Density-matrix bounds for the H₅⁻ bipyramid as it expands, (6e, 5o)

The 5 protons form a trigonal bipyramid (apexes last), whose edges all have the length r = 0.8, 1, 1.3, 1.6, 2, 2.5 and 3 Å. At each point H is the Coulomb Hamiltonian of 6 electrons in all 5 orbitals of STO-6G, taken as natural orbitals of the lowest ¹A₁. This finite model is defined by its integrals in double precision, and its lower bounds say nothing about the continuum.

Orbitals at 1 Å (C2v labels; main atomic weights):
1 (a₁): σ; H1 1s 36%, H4/H5 1s 35%
2 (b₂): nonbonding; H4/H5 1s 100%
3 (a₁): σ*; H2/H3 1s 63%, H1 1s 36%
4 (b₁): σ*
5 (a₁): σ*; H4/H5 1s 64%, H1 1s 28%

E(r) is H's lowest singlet eigenvalue, in millihartree (mEh) from −1.589 hartree. The correlation energy will mean its depth below the restricted Hartree–Fock solution of H that is reached from Φ, the closed-shell determinant of these orbitals with most weight in that state. How do the lower bounds hold up along this path, and do MP2 or coupled cluster fall below them?

Energy bounds are rounded outwards (lower ones down, upper ones up), and MP2, CCSD and CCSD(T) energies towards E. The bounds' gaps, and the percentages that follow, come from the printed numbers.

⟨H⟩ is linear in the one- and two-electron density matrices (the moments), so its minimum under conditions that every state obeys is a lower bound, here certified in interval arithmetic. The minimizing moments are called the optimum. With annihilators a, occupations n = a†a and their total N, ⟨B†B⟩ ≥ 0 for any linear combination B of monomials aa (D), a†a† (Q) or a†a (G). For aaa (T1) or a†aa (T2), the three-electron terms cancel in ⟨B†B + BB†⟩ ≥ 0. The moments are spin-invariant, and obey the sum rules ⟨X(N − 6)⟩ = ⟨XS_z⟩ = 0 for X = 1 or a†a.

Full CI gives the trial state Ψ (¹A₁), which is numerically exact, so the gaps below are the lower bounds' own slack.
r | natural occupations | weight of Φ | correlation energy | E ≤
0.8 Å | 2.00 1.98 1.01 0.99 0.02 | 0.50 | 124 | 270.188
1 Å | 1.99 1.96 1.03 0.96 0.05 | 0.51 | 159 | −175.900
1.3 Å | 1.97 1.90 1.07 0.92 0.14 | 0.50 | 214 | −440.484
1.6 Å | 1.94 1.82 1.05 0.93 0.26 | 0.47 | 270 | −525.08
2 Å | 1.89 1.66 1.02 0.99 0.44 | 0.39 | 344 | −541.28
2.5 Å | 1.85 1.50 1.12 0.92 0.62 | 0.35 | 436 | −517.05
3 Å | 1.82 1.42 1.17 0.89 0.70 | 0.34 | 480 | −491.04

Lower bounds, with each gap as a share of the correlation energy:
r | DQ | DQG | DQG+T1 | DQG+T1+T2
0.8 Å | 232.5 (30%) | 256.33 (11%) | 265.34 (3.9%) | 270.072 (0.094%)
1 Å | −231.5 (35%) | −196.1 (13%) | −182.03 (3.9%) | −176.354 (0.29%)
1.3 Å | −531.4 (42%) | −473.0 (15%) | −449.82 (4.4%) | −442.410 (0.90%)
1.6 Å | −663.1 (51%) | −571.0 (17%) | −537.90 (4.7%) | −528.88 (1.4%)
2 Å | −701.5 (47%) | −593.1 (15%) | −555.47 (4.1%) | −546.88 (1.6%)
2.5 Å | −661.2 (33%) | −553.9 (8.5%) | −528.12 (2.5%) | −522.93 (1.3%)
3 Å | −616.0 (26%) | −512.7 (4.5%) | −501.32 (2.1%) | −496.79 (1.2%)
mean seconds | 0.01 | 0.02 | 0.03 | 0.08

Next is the DQG optimum, uncertified. An eigenvalue is the least value of a condition's mean square over B with coefficients of norm 1 (– if above −10⁻⁵). At every point another singlet is so close that the optimum may resemble a mixture of states.
r | DQG gap | largest difference from Ψ's occupations | T1 eigenvalue | T2 eigenvalue | gap closed by T1
0.8 Å | 13.858 | 0.069 | −0.012 | −0.021 | 65%
1 Å | 20.2 | 0.15 | −0.025 | −0.041 | 70%
1.3 Å | 32.516 | 0.26 | −0.050 | −0.081 | 71%
1.6 Å | 45.92 | 0.32 | −0.091 | −0.12 | 72%
2 Å | 51.82 | 0.28 | −0.11 | −0.15 | 73%
2.5 Å | 36.85 | 0.22 | −0.14 | −0.17 | 70%
3 Å | 21.66 | 0.26 | −0.13 | −0.18 | 53%

At 0.8 Å, Ψ has the leading weights |22200⟩ 0.499, |22020⟩ 0.489, |20022⟩ 0.0055 (digits are occupations of that point's natural orbitals, in order). The DQG optimum violates T1, for example on orbitals 2 [nonbonding] and 3, 4, 5 [σ*]. Take B₁ = a₄↑a₃↓a₂↑ and B₂ = a₅↓a₄↑a₂↑ (braces are anticommutators).
rounded mean of | Ψ | DQG
{B₁†, B₁} = n₂↑n₃↓n₄↑ + (1−n₂↑)(1−n₃↓)(1−n₄↑) = 1 − n₂↑ − n₃↓ − n₄↑ + n₂↑n₃↓ + n₂↑n₄↑ + n₃↓n₄↑ | 0.000 | 0.217
{B₂†, B₂} = n₂↑n₄↑n₅↓ + (1−n₂↑)(1−n₄↑)(1−n₅↓) | 0.000 | 0.029
{B₁†, B₂} = −[n₂↑n₄↑ − (1−n₂↑)(1−n₄↑)]a†₃↓a₅↓ = (1 − n₂↑ − n₄↑)a†₃↓a₅↓ | 0.000 | −0.088
In the last column the cross term's size exceeds the Cauchy–Schwarz limit √(0.217×0.029) = 0.079. For B = B₁ + 2B₂, ⟨B†B + BB†⟩ = 0.217 + 4×0.029 − 4×0.088 = −0.019, against 0.000 in Ψ. Alone, this 2×2 block, the better of two tried, gives E ≥ 259.49, closing 23% of the gap.

At 1 Å, Ψ has the leading weights |22200⟩ 0.505, |22020⟩ 0.467, |20022⟩ 0.011. The DQG optimum violates T1, for example on orbitals 2 [nonbonding] and 3, 4, 5 [σ*]. Take B₁ = a₄↑a₃↓a₂↑ and B₂ = a₅↓a₄↑a₂↑.
rounded mean of | Ψ | DQG
{B₁†, B₁} = n₂↑n₃↓n₄↑ + (1−n₂↑)(1−n₃↓)(1−n₄↑) = 1 − n₂↑ − n₃↓ − n₄↑ + n₂↑n₃↓ + n₂↑n₄↑ + n₃↓n₄↑ | 0.001 | 0.178
{B₂†, B₂} = n₂↑n₄↑n₅↓ + (1−n₂↑)(1−n₄↑)(1−n₅↓) | 0.001 | 0.065
{B₁†, B₂} = −[n₂↑n₄↑ − (1−n₂↑)(1−n₄↑)]a†₃↓a₅↓ = (1 − n₂↑ − n₄↑)a†₃↓a₅↓ | −0.001 | −0.120
In the last column the cross term's size exceeds the Cauchy–Schwarz limit √(0.178×0.065) = 0.108. For B = B₁ + 2B₂, ⟨B†B + BB†⟩ = 0.178 + 4×0.065 − 4×0.120 = −0.042, against 0.001 in Ψ. Alone, this 2×2 block gives E ≥ −191.49, closing 23% of the gap.

That optimum also violates T2, for example on orbitals 2 [nonbonding] and 4, 5 [σ*]. For B = a†₄↓a₅↑a₂↑, {B†, B} = n₂↑(1−n₄↓)n₅↑ + (1−n₂↑)n₄↓(1−n₅↑) = n₄↓ − n₂↑n₄↓ + n₂↑n₅↑ − n₄↓n₅↑ has the mean 0.005 in Ψ, but −0.008 in that optimum. Alone, this inequality gains next to nothing.

At 2 Å, where the DQG gap is largest in mEh, Ψ has the leading weights |22020⟩ 0.392, |22200⟩ 0.369, |20202⟩ 0.096. The DQG optimum violates T1, for example on orbitals 3, 4 [σ*]. For B = a₄↑a₃↓a₃↑, {B†, B} = n₃↑n₃↓n₄↑ + (1−n₃↑)(1−n₃↓)(1−n₄↑) = 1 − n₃↑ − n₃↓ − n₄↑ + n₃↑n₃↓ + n₃↑n₄↑ + n₃↓n₄↑ has the mean 0.029 in Ψ, but −0.058 in that optimum. Alone, this inequality gives E ≥ −589.7, closing 6.6% of the gap.

That optimum also violates T2, for example on orbitals 2 [nonbonding] and 3, 5 [σ*]. For B = a†₃↓a₅↑a₂↑, {B†, B} = n₂↑(1−n₃↓)n₅↑ + (1−n₂↑)n₃↓(1−n₅↑) = n₃↓ − n₂↑n₃↓ + n₂↑n₅↑ − n₃↓n₅↑ has the mean 0.039 in Ψ, but −0.059 in that optimum. Alone, this inequality gives E ≥ −591.0, closing 4.1% of the gap.

MP2, CCSD (iterated from the CISD amplitudes) and CCSD(T) are floating-point values for the same H, on the restricted Hartree–Fock solution that Φ relaxes to. A value below a lower bound is marked with the first rung that shows it. Unmarked values lie above E.
r | HOMO–LUMO gap (hartree) | MP2 | CCSD | CCSD(T)
0.8 Å | 0.36 | 357.3 | 271.69 | 270.77
1 Å | 0.32 | −69.9 | −172.1 | −174.20
1.3 Å | 0.27 | −310.9 | −431.1 | −435.8
1.6 Å | 0.24 | −380.2 | −509.8 | −517.1
2 Å | 0.21 | −391.2 | −521.2 | −531.7
2.5 Å | 0.15 | −408.9 | −514.8 | −556.6 < DQG
3 Å | 0.13 | −483.3 | −489.07 | −527.2 < DQG
CCSD(T) is below this H's exact energy at 2.5 Å and 3 Å, at 2.5 Å by at least −522.93 − (−556.6) = 33.67 mEh (7.7% of the correlation energy).

One point's lower bound and another's upper bound enclose E(3 Å) − E(2 Å), which the trial energies put at 50.24.
conditions | at least | at most | width over that
DQG | −512.7 − (−541.28) = 28.58 | −491.04 − (−593.1) = 102.06 | 146%
DQG+T1 | −501.32 − (−541.28) = 39.96 | −491.04 − (−555.47) = 64.43 | 49%
DQG+T1+T2 | −496.79 − (−541.28) = 44.49 | −491.04 − (−546.88) = 55.84 | 23%
DQG+T1 proves that 2 Å is the lowest of these points in this orbital space, whereas DQG cannot rule out 1.6 Å or 2.5 Å.